Lowest level of a polyomino of 15 squares with free and repulsive walls

· A · · ·
B C D · ·
E F G H I
J K L M N
O · · · ·

In the union of these 15 unit squares, a particle has the energy ∫|∇ψ|² + ∮αψ², so that ∂ψ/∂n + αψ = 0 on the boundary. Here α = 3 along the bottom of KLMN and the right of IN; and α = 0 (free, or Neumann) on every other wall. Bound the lowest eigenvalue λ, in the continuum. Then bound the probabilities of some well-occupied squares.

Bounds, including those on probabilities, are rounded outwards (lower ones down, upper ones up). Gaps and the probabilities' ranges come from the printed bounds.

A constant ψ gives λ ≤ (3×6)/15 = 6/5. Along a straight run of squares, the energy per unit probability is at least the lowest level of an interval with the same length and end coefficients.

direction | runs | length | α at the ends | level ≥
along x | A, O | 1 | 0, 0 | 0
along x | BCD | 3 | 0, 0 | 0
along x | EFGHI, JKLMN | 5 | 0, 3 | 0.086
along y | ACFK | 4 | 0, 3 | 0.131
along y | BEJO | 4 | 0, 0 | 0
along y | DGL | 3 | 0, 3 | 0.222
along y | HM, IN | 2 | 0, 3 | 0.455

No square's two runs are cheaper than B's, so slicing gives only λ ≥ 0.

From above, try a piecewise bilinear ψ with these corner values:

 · 18 18  ·  ·  ·
16 17 16 14  ·  ·
15 15 13 10  4  1
12 11  9  6  3  1
10  6  2  2  1  0
 8  9  ·  ·  ·  ·

Summed over A to O, ∫|∇ψ|² = (16 + 16 + 52 + 112 + 76 + 120 + 150 + 168 + 40 + 120 + 274 + 204 + 82 + 28 + 40)/6 = 749/3 and ∫ψ² = (10720 + 8938 + 8398 + 6376 + 6358 + 5244 + 3324 + 1272 + 202 + 3480 + 1900 + 912 + 364 + 70 + 2464)/36 = 30011/18. The integral of ψ² is 76/3 where α = 3. So λ ≤ 5862/30011 ≤ 0.1954.

Hersch's method gives each shared edge its own number p, and adds p∫ψ² over that edge to the energy on one side and −p∫ψ² on the other, which changes nothing in total. Each square then separates into intervals with these Robin coefficients at their ends (α at walls), and λ is at least the lowest square's level. The table gives each interval's two coefficients and its ground state, with rounded constants and coordinates measured within the square, and adds up the exact levels, each rounded down.

square | x ends: ground state | y ends: ground state | level ≥
A | (0, 0): 1 | (0.17, 0): cos(0.401(1−y)) | 0.160
B | (0, 0.02): cos(0.141x) | (0.15, 0): cos(0.378(1−y)) | 0.019 + 0.142 = 0.161
C | (−0.02, 0.2): cos(0.407x + 0.049) | (0.2, −0.17): sinh(0.0629y + 0.33) | 0.165 − 0.004 = 0.161
D | (−0.2, 0): cosh(0.463(1−x)) | (0.43, 0): cos(0.612(1−y)) | −0.215 + 0.374 = 0.159
E | (0, 0.15): cos(0.378x) | (0.2, −0.15): cos(0.140y − 0.96) | 0.142 + 0.019 = 0.161
F | (−0.15, 0.25): cos(0.246x + 0.55) | (0.38, −0.2): cos(0.313y − 0.88) | 0.060 + 0.098 = 0.158
G | (−0.25, 0.67): cos(0.470x + 0.49) | (0.64, −0.43): sinh(0.247y + 0.41) | 0.221 − 0.061 = 0.160
H | (−0.67, 0.87): sinh(0.600(1−x) + 0.85) | (0.65, 0): cos(0.729(1−y)) | −0.360 + 0.530 = 0.170
I | (−0.87, 3): sinh(0.532(1−x) + 0.18) | (0.55, 0): cos(0.680(1−y)) | −0.283 + 0.462 = 0.179
J | (0, 0.67): cos(0.737x) | (−0.17, −0.2): cosh(0.618y − 0.28) | 0.543 − 0.382 = 0.161
K | (−0.67, 0.39): cosh(0.771(1−x) + 0.56) | (3, −0.38): sin(0.878y + 0.28) | −0.595 + 0.770 = 0.175
L | (−0.39, 0.5): sinh(0.286(1−x) + 0.65) | (3, −0.64): sin(0.494y + 0.16) | −0.083 + 0.244 = 0.161
M | (−0.5, 0.86): sinh(0.250(1−x) + 0.30) | (3, −0.65): sin(0.472y + 0.16) | −0.063 + 0.222 = 0.159
N | (−0.86, 3): sinh(0.509(1−x) + 0.17) | (3, −0.55): sin(0.659y + 0.22) | −0.259 + 0.434 = 0.175
O | (0, 0): 1 | (0, 0.17): cos(0.401y) | 0.160

Hence λ ≥ 0.158, set by F. Subdividing tightens this. Each row below uses the optimal p on its grid for the lower bound, and Rayleigh–Ritz with piecewise biquadratic functions for the upper one. Graded parts grow as 1:3:5:… from both ends.

parts per side | numbers p | functions | lower | upper | gap/upper | time
1 | 20 | 81 | 0.161 | 0.181 | 11% | 7 ms
2 equal | 100 | 281 | 0.1698 | 0.1779 | 4.6% | 20 ms
4 graded | 440 | 1041 | 0.1743 | 0.1766 | 1.3% | 40 ms
8 graded | 1840 | 4001 | 0.17577 | 0.17637 | 0.34% | 0.1 s
16 graded | 7520 | 15681 | 0.17617 | 0.17634 | 0.096% | 0.7 s

Add a potential ±v where the ground state has probability P. As a trial state it gives λ(±v) ≤ λ ± vP, so with λ ≤ 0.17634, Hersch's lower bounds on λ(+v) and λ(−v) confine P.

place | v | λ(+v) ≥ | λ(−v) ≥ | proved range of P | best trial state
A | 0.05 | 0.18463 | 0.16685 | 16.5% to 19.0% | 17.8%
B | 0.05 | 0.18319 | 0.16869 | 13.7% to 15.3% | 14.5%
C | 0.1 | 0.18912 | 0.16256 | 12.7% to 13.8% | 13.3%
E | 0.1 | 0.18644 | 0.16513 | 10.1% to 11.3% | 10.6%